Pairing the squares of a quadratic Hamiltonian

A particle in the plane has coordinates x, y and momenta p, q, with [x, p] = [y, q] = i. Find the lowest energy E₀ of H = (p − 6y)² + q² + (3x + y)² + (−2x + y − p)².

E₀ is rounded down, and the product state's energy is rounded up. Percentages come from the rounded numbers as printed.

Number the squared operators in order, with [Lⱼ, Lₖ] = icⱼₖ. Then Lⱼ² + Lₖ² ≥ |cⱼₖ|, the difference being (Lⱼ ± iLₖ)†(Lⱼ ± iLₖ). The pairings give
  c₁₂ = −6 and c₃₄ = −3: H ≥ 9
  c₁₃ = −3 and c₄₂ = 1: H ≥ 4
  c₁₄ = 2 and c₂₃ = −1: H ≥ 3

Rotating L₂, L₃ and L₄ keeps H, and turns the first pairing's bound into n·(e ± b) for any unit vector n, where e and b are the two columns above. A rotation of all four makes two pairs that commute with each other, so the best n is sharp. Here e + b = (−9, −2, 1) and e − b = (−3, −4, 3), with squared lengths 86 and 34. So E₀ = √86 > 9.2736.

With symmetrized products, H = 13x² + 2xy + 4xp + 38y² − 14yp + 2p² + q². The best centred product state has √(13·2 − 2²) + √(38·1) = √22 + √38 < 10.8549, which is 17% too high, while the best plain pairing, 9, is 3.0% too low.